Li²⁺ in a spherical cavity with a harmonic potential: hypervirial bounds

In atomic units, H = −½∇² − 3/r + 512r² acts in the 3D continuum region r < 0.25, with ψ = 0 at r = 0.25. Use moments of the density to locate E, the lowest level with ℓ = 0, and its force on the wall at r = R = 0.25, meaning −∂E/∂R at fixed potential. Levels are counted within that sector.

Bounds, including intermediate ones, are rounded outwards (lower ones down, upper ones up), and the e at which the search starts is rounded down. Gaps come from the printed numbers.

With r = 0.25x and e = 0.125E, u = r × (radial function) obeys −u″ + Qu = eu, where Q = −(3/2)/x + 4x². Let ∫u² dx = 1 and w = u′(1)². For g(0) = 0, the commutator with g∂ + ∂g gives ⟨Dg⟩ = g(1)w, where Dg = ½g‴ + 2(e − Q)g′ − Q′g. So
  g = x: w = 2e + (3/2)⟨1/x⟩ − 16⟨x²⟩
  g = x²: w = 4e⟨x⟩ + 9/2 − 24⟨x³⟩
  g = x³: w = 6e⟨x²⟩ + 3 + (15/2)⟨x⟩ − 32⟨x⁴⟩
  g = x⁴: w = 8e⟨x³⟩ + 12⟨x⟩ + (21/2)⟨x²⟩ − 40⟨x⁵⟩
  g = x⁵: w = 10e⟨x⁴⟩ + 30⟨x²⟩ + (27/2)⟨x³⟩ − 48⟨x⁶⟩
  g = x⁶: w = 12e⟨x⁵⟩ + 60⟨x³⟩ + (33/2)⟨x⁴⟩ − 56⟨x⁷⟩
If Dg > 0 inside and g(1) ≤ 0, the two sides have opposite signs, so no level has that e. Dg is linear in e, so checking two energies excludes all between. The windows below are placed knowing the levels, from local-energy bounds.

The term 512r² is at least 0. Removing the wall at r = 0.25 lowers every level, to the Coulomb level n = 1, so E ≥ −3²/(2·1²) = −4.500. The search therefore starts at e = −1.

g = x − 2x² + x³ has g(1) = 0 and
  x·Dg = e(2x − 8x² + 6x³) + 3/2 − 6x + (15/2)x² − 16x³ + 48x⁴ − 32x⁵.
At e = −1 that is 3/2 − 8x + (31/2)x² − 22x³ + 48x⁴ − 32x⁵, which stays above 0.2 on 0 < x < 1, coming closest near x = 0.33.
At e = 1 that is 3/2 − 4x − ½x² − 10x³ + 48x⁴ − 32x⁵, which stays above 0.062 on 0 < x < 1, coming closest near x = 0.44.
This excludes −1 ≤ e ≤ 1.

g = x − 3x² + 2x³ has g(1) = 0 and
  x·Dg = e(2x − 12x² + 12x³) + 3/2 − (15/2)x + 15x² − 16x³ + 72x⁴ − 64x⁵.
At e = 1 that is 3/2 − (11/2)x + 3x² − 4x³ + 72x⁴ − 64x⁵, which stays above 0.43 on 0 < x < 1, coming closest near x = 0.29.
At e = 2 that is 3/2 − (7/2)x − 9x² + 8x³ + 72x⁴ − 64x⁵, which stays above 0.25 on 0 < x < 1, coming closest near x = 0.34.
This excludes 1 ≤ e ≤ 2.

g = 14x − 30x² − 125x³ + 363x⁴ − 319x⁵ + 97x⁶ has g(1) = 0 and
  x·Dg = e(28x − 120x² − 750x³ + 2904x⁴ − 3190x⁵ + 1164x⁶) + 21 − 510x + (6837/2)x² − (11965/2)x³ + (4467/2)x⁴ + (11201/2)x⁵ − 14520x⁶ + 15312x⁷ − 5432x⁸.
At e = 2 that is 21 − 454x + (6357/2)x² − (14965/2)x³ + (16083/2)x⁴ − (1559/2)x⁵ − 12192x⁶ + 15312x⁷ − 5432x⁸, which stays above 0.66 on 0 < x < 1, coming closest near x = 0.10.
At e = 6 that is 21 − 342x + (5397/2)x² − (20965/2)x³ + (39315/2)x⁴ − (27079/2)x⁵ − 7536x⁶ + 15312x⁷ − 5432x⁸, which stays above 0.069 on 0 < x < 1, coming closest near x = 0.45.
This excludes 2 ≤ e ≤ 6.

g = x − 38x² + 187x³ − 335x⁴ + 255x⁵ − 70x⁶ has g(1) = 0 and
  x·Dg = e(2x − 152x² + 1122x³ − 2680x⁴ + 2550x⁵ − 840x⁶) + 3/2 + 390x − (5235/2)x² + (8233/2)x³ + (309/2)x⁴ − 7139x⁵ + 13400x⁶ − 12240x⁷ + 3920x⁸.
At e = 16 that is 3/2 + 422x − (10099/2)x² + (44137/2)x³ − (85451/2)x⁴ + 33661x⁵ − 40x⁶ − 12240x⁷ + 3920x⁸, which stays above 1.4 on 0 < x < 1, coming closest near x = 0.
At e = 18 that is 3/2 + 426x − (10707/2)x² + (48625/2)x³ − (96171/2)x⁴ + 38761x⁵ − 1720x⁶ − 12240x⁷ + 3920x⁸, which stays above 0.51 on 0 < x < 1, coming closest near x = 0.70.
This excludes 16 ≤ e ≤ 18.

Local-energy bounds show that the lowest level is the only one between e = 6 and 16, with the next Δ ≈ 28.9 higher. For each degree of g, linear programs extend chains of excluded windows inwards from those two values until the steps become small, each aimed part of the way to the known level and checked exactly. On what is left, any g with g(1) = 1 puts w between the extremes of Dg.
degree | new windows | e ≥ | e ≤ | gap/Δ | w ≥ | w ≤ | seconds
4 | 0 | 6 | 16 | 0.35 | 12 | 36 | 0.06
6 | 12 | 6.8 | 9.2 | 0.083 | 13.7 | 18.8 | 0.2
8 | 8 | 6.9 | 8.6 | 0.059 | 13.9 | 17.6 | 0.2
10 | 24 | 7.04 | 7.45 | 0.014 | 14.07 | 14.94 | 0.6
12 | 11 | 7.06 | 7.34 | 0.0097 | 14.12 | 14.70 | 0.5
14 | 4 | 7.08 | 7.33 | 0.0087 | 14.15 | 14.68 | 0.4
16 | 4 | 7.09 | 7.32 | 0.0080 | 14.17 | 14.66 | 0.4
The best of these give 56.7 ≤ E ≤ 58.6, and the force w/(2R³) = w/0.03125 lies between 453 and 470.

The eigenfunction has e ≈ 7.10, ⟨1/x⟩ ≈ 2.686, ⟨x⟩ ≈ 0.4680 and ⟨x²⟩ ≈ 0.2522 (uncertified), so the first relation reads w ≈ 14.20 + 4.03 − 4.04 ≈ 14.2.